Extinction rate of a population with one-way infection and death by crowding

Each site of an infinite chain is empty (0) or holds a particle (1). Strings of adjacent sites change as follows:
1 → 0 at rate 1
10 → 11 at rate 0.5
111 → 101 at rate 0.25
Bound the gap α above the empty state: the supremum of the rates at which the mean particle number decays exponentially from every finite start.

Bounds are rounded outwards (lower ones down, upper ones up). Percentages come from the printed bounds.

Let [w] count the occurrences of a pattern w, with * for any site, and let a prime denote the expected rate of change. Empty sites can be eliminated, as in [10] = [1] − [11]. Then
[1]′ = −0.5[1] − 0.5[11] − 0.25[111]
[11]′ = 0.5[1] − 2.5[11] + 0.5[1*1] − [111]

Lower bounds. These equations need not close. It is enough to find a combination F, at least a multiple of the particle number, with F′ ≤ −γF in every finite configuration; then α ≥ γ.
- F = [1] has F′ = −0.5[1] − 0.5[11] − 0.25[111]. On the configurations 1, 11, 101, 111, 1001, 1011, 1101, 1111, −F′/F is 0.50, 0.75, 0.50, 0.92, 0.50, 0.67, 0.67, 1.00. In general −F′ − 0.5F = 0.5[11] + 0.25[111] ≥ 0, so α ≥ 0.5.
- F = 15[1] − 4[11] = 11[1] + 4[01] has F′ = −9.5[1] + 2.5[11] − 2[1*1] + 0.25[111]. On the configurations 1, 11, 101, 111, 1001, 1011, 1101, 1111, −F′/F is 0.63, 0.63, 0.70, 0.68, 0.63, 0.68, 0.68, 0.71. In general −F′ − 0.63F = 0.05[1] + 0.02[11] + 2[101] + 1.75[111] ≥ 0, so α ≥ 0.63.

Upper bounds. Ending the process once its particles span more than 3 sites only speeds the decay. The shapes 1, 11, 101, 111 then have the generator G = [[−1.5,0.5,0,0], [2,−2.5,0,0.5], [2,0,−3,0.5], [0,2,1.25,−3.75]]. The vector f = (31, 48, 37, 47) has −Gf = (22.5, 34.5, 25.5, 34) ≤ 0.726f, so α ≤ 0.726. Widths 2, 4, 6, 9, 12 with f optimized give 0.882, 0.672, 0.6483, 0.64516, 0.645038 (the last in 4 s).

An F with F′ ≥ −γF likewise gives α ≤ γ. Linear programs over the patterns up to each length, verified in integers, give:
length | α ≥ | α ≤ | seconds
1 | 0.500 | 1.25 | 0.2
2 | 0.633 | 0.776 | 0.2
3 | 0.6429 | 0.680 | 0.2
4 | 0.64492 | 0.656 | 0.2
5 | 0.645010 | 0.6483 | 0.3
6 | 0.645020 | 0.6461 | 0.6
8 | 0.645020 | 0.64515 | 15

So 0.645020 ≤ α ≤ 0.645038, a width of 0.0028% of the upper bound. Counts of single sites reach 78% of the upper bound.